A Delsarte–Yudin test of the harmonic frame {0, 1, 4, 9} modulo 16 as a ground state of 1/r³ on ℂP³

N = 16 pure states of a system with 4 levels act as classical particles. Unit vectors x and y have the distance r = √(1 − |⟨x,y⟩|²). The energy E sums 1/r³ over all 120 pairs, and E₀ is its minimum. The candidate is the states with amplitudes ω^(ja)/√4, where ω = exp(2πi/16), a runs over 0, 1, 4, 9, and j = 0, …, 15.

Bounds are rounded outwards (lower ones down, upper ones up). Unlike other decimals, differences from a bound (also as percentages) use its printed value.

Among the a, the differences 1, 2, …, 8 modulo 16 occur 1, 0, 1, 1, 1, 0, 1, 2 times. So |Σ ω^(ja)|² = 2, 4, 2, 8, 2, 4, 2, 0 for j = 1, …, 8, and dividing by 16 gives the squared overlaps.

With t = |⟨x,y⟩|², a pair has f(t) = 1/(1 − t)^(3/2). The zonal polynomials of ℂP³ are P₁ = (4t − 1)/3, P₂ = (15t² − 10t + 1)/6, P₃ = (56t³ − 63t² + 18t − 1)/10, … Decimals are calculated from unrounded values, and then rounded.
t | partners n | f | P₁ | P₂ | P₃
0 | 1 | 1 | −1/3 | 1/6 | −1/10
1/8 | 8 | 1.22177 | −1/6 | −1/384 | 3/80
1/4 | 4 | 1.5396 | 0 | −3/32 | 7/160
1/2 | 2 | 2.82843 | 1/3 | −1/24 | −3/40
So E/N = ½ Σ n f = 11.2947. The candidate's structure factors S_k = 1 + Σ n P_k are S₁ = 0, S₂ = 11/16, S₃ = 49/40, so it's a 1-design. Any configuration's S_k are sums of squares, and for h = Σ c_k P_k,
2E/N = 16c₀ − h(1) + Σ n (f − h) + Σ_(k≥1) c_k S_k.
A bound needs h ≤ f and c₁, c₂, … ≥ 0.

Interpolating f at its own 0, 1/8, 1/8, 1/4, 1/4, 1/2, 1/2 gives Newton coefficients 1, 1.77413, 2.56264, 4.09264, 6.2333, 14.458, 32.4421, and h = 1.90013 + 4.74665 P₁ + 6.58346 P₂ + 6.07697 P₃ + 3.81176 P₄ + 1.52006 P₅ + 0.302491 P₆. It proves E₀/N ≥ 2.730, and misses the candidate by (c₂S₂ + c₃S₃ + c₄S₄ + c₅S₅ + c₆S₆)/2 ≈ 8.56.

With S₁ = 0 the 15 partners have the mean t = 1/5, so Jensen's inequality suggests a tangent there. At t = 1/5, f = 1.39754 and f′ = 2.62039, so the tangent is h = 1.52856 + 1.96529 P₁. The slack f − h = (t − 1/5)² f⁽²⁾(ξ)/2 is nonnegative, like every derivative of f. Hence E₀/N ≥ (16c₀ − h(1))/2 ≈ (16 × 1.52856 − 3.4939)/2, and
10.481 ≤ E₀/N ≤ 11.295.

These bounds differ by 0.814, which is 22% of the 3.71 saved over random positions. Of the slack, 7.8% comes from t = 0, 10.2% from t = 1/8, 2.7% from t = 1/4 and 79.3% from t = 1/2. The candidate is not a ground state: numerical descent reaches a verified E/N ≤ 10.482, which is below the candidate's E/N by 0.813, or over 99% of the gap. So 10.481 ≤ E₀/N ≤ 10.482.